28 free fermions in a floor plan of eleven rectangles

· · · · A B
· · C D E ·
· · F · · ·
· G H · · ·
I J K · · ·

The lettered columns are 2, 1, 2, 3, 1 and 2 wide, and the rows, from the top, 1, 1, 2, 2 and 1 high. Spinless fermions fill the lowest 28 levels λₙ of the continuum −∇² in their union, which has hard walls. Bound each level and the total energy. Which level is sin πx sin πy?

Bounds are rounded outwards (lower ones down, upper ones up). Gaps and percentages come from the printed bounds.

With area 24, the Li–Yau bound on the sum is 2π×28²/24 ≥ 205.2. Cutting the region into rectangles, and freeing each side that isn't entirely wall, lowers every level. A rectangle's levels are π² times the sum of (half-waves/length)² along x and y:

piece | size | hard on | levels/π²
A | 1×1 | left, top | (1/2)² + (1/2)² = 1/2; too high: (1/2)² + (3/2)² = 5/2
B | 2×1 | right, bottom, top | (1/4)² + 1 = 17/16; (3/4)² + 1 = 25/16; too high: (5/4)² + 1 = 41/16
C | 2×1 | left, top | (1/4)² + (1/2)² = 5/16; (3/4)² + (1/2)² = 13/16; too high: (5/4)² + (1/2)² = 29/16
D | 3×1 | bottom, top | 0 + 1 = 1; (1/3)² + 1 = 10/9; (2/3)² + 1 = 13/9; too high: 1 + 1 = 2
E | 1×1 | right, bottom | (1/2)² + (1/2)² = 1/2; too high: (1/2)² + (3/2)² = 5/2
F | 2×2 | left, right | (1/2)² + 0 = 1/4; (1/2)² + (1/2)² = 1/2; 1 + 0 = 1; (1/2)² + 1 = 5/4; 1 + (1/2)² = 5/4; too high: 1 + 1 = 2
GHJK | 3×3 | right, bottom | (1/6)² + (1/6)² = 1/18; (1/6)² + (1/2)² = 5/18; (1/2)² + (1/6)² = 5/18; (1/2)² + (1/2)² = 1/2; (1/6)² + (5/6)² = 13/18; (5/6)² + (1/6)² = 13/18; (1/2)² + (5/6)² = 17/18; (5/6)² + (1/2)² = 17/18; (1/6)² + (7/6)² = 25/18; (5/6)² + (5/6)² = 25/18; (7/6)² + (1/6)² = 25/18; (1/2)² + (7/6)² = 29/18; (7/6)² + (1/2)² = 29/18; too high: (5/6)² + (7/6)² = 37/18
I | 2×1 | left, bottom, top | (1/4)² + 1 = 17/16; (3/4)² + 1 = 25/16; too high: (5/4)² + 1 = 41/16

Hard partitions raise every level:

piece | size | levels/π²
AB | 3×1 | (1/3)² + 1 = 10/9; (2/3)² + 1 = 13/9; 1 + 1 = 2; too high: (4/3)² + 1 = 25/9
CF | 2×3 | (1/2)² + (1/3)² = 13/36; (1/2)² + (2/3)² = 25/36; 1 + (1/3)² = 10/9; (1/2)² + 1 = 5/4; 1 + (2/3)² = 13/9; 1 + 1 = 2; (1/2)² + (4/3)² = 73/36; too high: (3/2)² + (1/3)² = 85/36
DE | 4×1 | (1/4)² + 1 = 17/16; (1/2)² + 1 = 5/4; (3/4)² + 1 = 25/16; 1 + 1 = 2; too high: (5/4)² + 1 = 41/16
GHJK | 3×3 | (1/3)² + (1/3)² = 2/9; (1/3)² + (2/3)² = 5/9; (2/3)² + (1/3)² = 5/9; (2/3)² + (2/3)² = 8/9; (1/3)² + 1 = 10/9; 1 + (1/3)² = 10/9; (2/3)² + 1 = 13/9; 1 + (2/3)² = 13/9; (1/3)² + (4/3)² = 17/9; (4/3)² + (1/3)² = 17/9; 1 + 1 = 2; (2/3)² + (4/3)² = 20/9; (4/3)² + (2/3)² = 20/9; too high: 1 + (4/3)² = 25/9
I | 2×1 | (1/2)² + 1 = 5/4; 1 + 1 = 2; too high: (3/2)² + 1 = 13/4

Crouzeix–Raviart levels μₙ on triangles of diameter at most h give 1/λₙ ≤ 1/μₙ + (0.1893h)² (Liu). This proves λ₃₁ ≥ 22.2, which lets the Lehmann–Goerisch method turn 30 piecewise polynomial Ritz functions into lower bounds. Level by level, there are four lower bounds and two upper ones:

n | ≥ cut | ≥ enclosing 11×7 box | ≥ Liu | ≥ Lehmann | ≤ Ritz | ≤ partitioned
1 | 0.54 | 0.28 | 1.87 | 1.8860 | 1.8861 | 2.20
2 | 2.46 | 0.52 | 3.05 | 3.0657 | 3.0658 | 3.57
3 | 2.74 | 0.88 | 4.22 | 4.2594 | 4.2596 | 5.49
4 | 2.74 | 0.93 | 5.32 | 5.3600 | 5.3601 | 5.49
5 | 3.08 | 1.13 | 5.89 | 5.9439 | 5.9440 | 6.86
6 | 4.93 | 1.50 | 7.67 | 7.7601 | 7.7602 | 8.78
7 | 4.93 | 1.53 | 8.32 | 8.5206 | 8.5208 | 10.49
8 | 4.93 | 1.89 | 8.83 | 8.9390 | 8.9392 | 10.97
9 | 4.93 | 2.11 | 9.66 | 9.7928 | 9.7929 | 10.97
10 | 7.12 | 2.13 | 10.16 | 10.3027 | 10.3029 | 10.97
11 | 7.12 | 2.24 | 10.35 | 10.4723 | 10.4724 | 10.97
12 | 8.01 | 2.54 | 10.72 | 10.8592 | 10.8594 | 12.34
13 | 9.32 | 2.84 | 11.15 | 11.2886 | 11.2887 | 12.34
14 | 9.32 | 3.11 | 11.49 | 11.6359 | 11.6360 | 12.34
15 | 9.86 | 3.13 | 11.81 | 11.9694 | 11.9696 | 14.26
16 | 9.86 | 3.30 | 12.65 | 12.8321 | 12.8323 | 14.26
17 | 10.48 | 3.54 | 13.23 | 13.4304 | 13.4307 | 14.26
18 | 10.48 | 3.74 | 13.67 | 13.8570 | 13.8574 | 14.26
19 | 10.96 | 3.85 | 14.11 | 14.3363 | 14.3366 | 15.43
20 | 12.33 | 3.95 | 15.05 | 15.3046 | 15.3050 | 18.65
21 | 12.33 | 4.19 | 15.52 | 15.7769 | 15.7775 | 18.65
22 | 13.70 | 4.52 | 16.43 | 16.7026 | 16.7035 | 19.74
23 | 13.70 | 4.74 | 17.27 | 17.5645 | 17.5661 | 19.74
24 | 13.70 | 4.80 | 18.29 | 18.6227 | 18.6255 | 19.74
25 | 14.25 | 5.11 | 18.40 | 18.7374 | 18.7402 | 19.74
26 | 15.42 | 5.26 | 18.87 | 19.2284 | 19.2320 | 19.74
27 | 15.42 | 5.36 | 19.36 | 19.7352 | 19.7398 | 20.02
28 | 15.90 | 5.42 | 20.38 | 20.8397 | 20.8543 | 21.94

Below, bracketing sums the cut and partitioned columns, and the finer Liu row and the last row sum theirs. The other rows are separate runs. Rows with a polynomial degree use Lehmann–Goerisch and Ritz, on meshes that are plain or graded towards the re-entrant corners. Liu's totals are compared with the last upper bound.

method | size | total ≥ | total ≤ | gap/upper | time
bracketing | 8 and 5 pieces | 250 | 375 | 33% | –
Liu, h = 0.56 | 514 edges | 273.6 | – | 19% | 0.1 s
Liu, h = 0.14 | 8680 edges | 333.7 | – | 1.6% | 1.8 s
degree 2 | 147 functions | no bound, as Ritz value 30 is 26.01 | 371.7 | – | 20 ms
degree 3 | 358 functions | 317 | 342 | 7.3% | 60 ms
degree 3, graded | 868 functions | 324 | 341 | 5.0% | 0.1 s
degree 5, graded | 3956 functions | 339.023 | 339.059 | 0.011% | 0.5 s

The function sin πx sin πy vanishes on every grid line, so 2π² = 19.739… is an exact level. Only the enclosure of λ₂₇ contains it, so it is that level, and simple. It has 24 nodal domains, where Courant's theorem allows 27.